A sum of squares for a Heisenberg magnet on an infinite chain of linked triangles

Site i has spin sᵢ and spin vector Sᵢ (ħ = 1). H is the sum of h over all shifts of the site numbers by multiples of 3. Enclose the ground-state energy per cell, e₀, for
  (a) h = 2S₁·S₂ + 2S₁·S₃ + 4S₂·S₃ + 3S₃·S₄, with all spins 1/2
  (b) h = 3S₁·S₂ + 4S₁·S₃ + 2S₂·S₃ + 2S₃·S₄, with all spins 1/2

Bounds are rounded outwards (lower ones down, upper ones up). Percentages come from the rounded numbers as printed.

(a) The aim is to write the energy as a constant plus squares A†A, whose means cannot be negative. Write [i j] for 4Sᵢ·Sⱼ. For spins ½, [i j]² = 3 − 2[i j] and [i j][j k] + [j k][i j] = 2[i k]. H is unchanged by shifts. Average the ground state over them, and write ≃ between operators that then have equal means. Let K = 4h = 2[1 2] + 2[1 3] + 4[2 3] + 3[3 4], and take
  A₁ = 18 + [1 2] + 2[1 3] + 5[2 3] + 4[3 4]
    A₁² = 462 + 54[1 2] + 74[1 3] + 134[2 3] + 112[3 4] + 8[1 2][3 4] + 16[1 4] + 40[2 4]
  A₂ = 4 + [3 4] + [4 5]
    A₂² = 22 + 6[3 4] + 6[4 5] + 2[3 5] ≃ 22 + 6[3 4] + 6[1 2] + 2[3 5]
  A₃ = [1 2] − [1 4] − 3[2 4] − 2[3 4]
    A₃² = 45 + 4[1 2] − 20[2 4] − 8[1 4] − 4[1 2][3 4] + 4[1 3] + 12[2 3] − 8[3 4]
Let W = A₁² + 3A₂² + 2A₃², and compare it with the energy term by term:
operator | coefficient in W | in 40K
[1 2] | 54 + 3·6 + 2·4 = 80 | 80
[1 3] | 74 + 2·4 = 82 | 80
[2 3] | 134 + 2·12 = 158 | 160
[3 4] | 112 + 3·6 + 2·(−8) = 114 | 120
[1 2][3 4] | 8 + 2·(−4) = 0 | 0
[1 4] | 16 + 2·(−8) = 0 | 0
[2 4] | 40 + 2·(−20) = 0 | 0
[3 5] | 3·2 = 6 | 0
1 | 462 + 3·22 + 2·45 = 618 | 0
So 40K ≃ W − 618 − 2[1 3] + 2[2 3] + 6[3 4] − 6[3 5]. As ⟨W⟩ ≥ 0 and each bracket is −3 or 1, 4e₀ ≥ (−618 − 2 − 6 − 18 − 6)/40 = −65/4 = −16.25.

For an upper bound, take the state, repeated every six sites, with
  S₃ and S₂ + S₄ (spin 1) coupled to spin 1/2 up, with scalar product −1 and ⟨S₂ᶻ⟩ = ⟨S₄ᶻ⟩ = 1/3, ⟨S₃ᶻ⟩ = −1/6
  S₅ + S₇ (spin 1) and S₆ coupled to spin 1/2 down, with scalar product −1 and ⟨S₅ᶻ⟩ = ⟨S₇ᶻ⟩ = −1/3, ⟨S₆ᶻ⟩ = 1/6
In a group of sites at its largest spin p, Sᵢ acts as sᵢ/p times the group's spin, and an inner bond gives sᵢsⱼ. The moments follow from a rule: if spins p and q are coupled to total spin S with Sᶻ = S, the first has the mean z component [S(S+1) + p(p+1) − q(q+1)]/(2S + 2). A bond between separate factors of the state gives ⟨Sᵢᶻ⟩⟨Sⱼᶻ⟩. Two cells give e₀ ≤ [2·(−1/3)·(1/3) + 2·(−1/3)·(−1/6) + 4·(−1/2) + 3·(−1/2) + 2·(1/3)·(−1/3) + 2·(1/3)·(1/6) + 4·(−1/2) + 3·(−1/2)]/2 = −65/18 ≤ −3.6111.

Hence −4.0625 ≤ e₀ ≤ −3.6111, a gap of 13% of the trial energy's depth below the spectrum's mean (at 0). A ring of 12 sites gives −3.820 (uncertified).

(b) Average as before. Let K = 4h = 3[1 2] + 4[1 3] + 2[2 3] + 2[3 4], and take
  A₁ = 10 + 2[3 4] + 2[4 5] + 3[4 6] + [5 6]
    A₁² = 154 + 32[3 4] + 38[4 5] + 46[4 6] + 30[5 6] + 8[3 5] + 12[3 6] + 4[3 4][5 6] ≃ 154 + 32[3 4] + 38[1 2] + 46[1 3] + 30[2 3] + 8[3 5] + 12[3 6] + 4[3 4][5 6]
  A₂ = 2[3 4] + [3 5] + 3[3 6] − 2[5 6]
    A₂² = 54 − 8[3 4] + 4[4 5] + 12[4 6] − 8[3 4][5 6] − 14[3 5] − 2[5 6] − 22[3 6] ≃ 54 − 8[3 4] + 4[1 2] + 12[1 3] − 8[3 4][5 6] − 14[3 5] − 2[2 3] − 22[3 6]
Let W = 6A₁² + 3A₂²:
operator | in W | in 80K
[1 2] | 6·38 + 3·4 = 240 | 240
[1 3] | 6·46 + 3·12 = 312 | 320
[2 3] | 6·30 + 3·(−2) = 174 | 160
[3 4] | 6·32 + 3·(−8) = 168 | 160
[3 5] | 6·8 + 3·(−14) = 6 | 0
[3 6] | 6·12 + 3·(−22) = 6 | 0
[3 4][5 6] | 6·4 + 3·(−8) = 0 | 0
1 | 6·154 + 3·54 = 1086 | 0
So 80K ≃ W − 1086 + 8[1 3] − 14[2 3] − 8[3 4] − 6[3 5] − 6[3 6]. Thus 4e₀ ≥ (−1086 − 24 − 14 − 8 − 6 − 6)/80 = −143/10 = −14.3.

For an upper bound, take the state, repeated every three sites, with
  S₂ + S₃ (spin 1) and S₁ coupled to spin 1/2 up, with scalar product −1 and ⟨S₁ᶻ⟩ = −1/6, ⟨S₂ᶻ⟩ = ⟨S₃ᶻ⟩ = 1/3
This gives ⟨h⟩ = 3·(−1/2) + 4·(−1/2) + 2·(1/4) + 2·(1/3)·(−1/6) = −28/9 ≤ −3.1111.

Hence −3.575 ≤ e₀ ≤ −3.1111, a gap of 15% of the trial energy's depth below the spectrum's mean (at 0). A ring of 12 sites gives −3.308.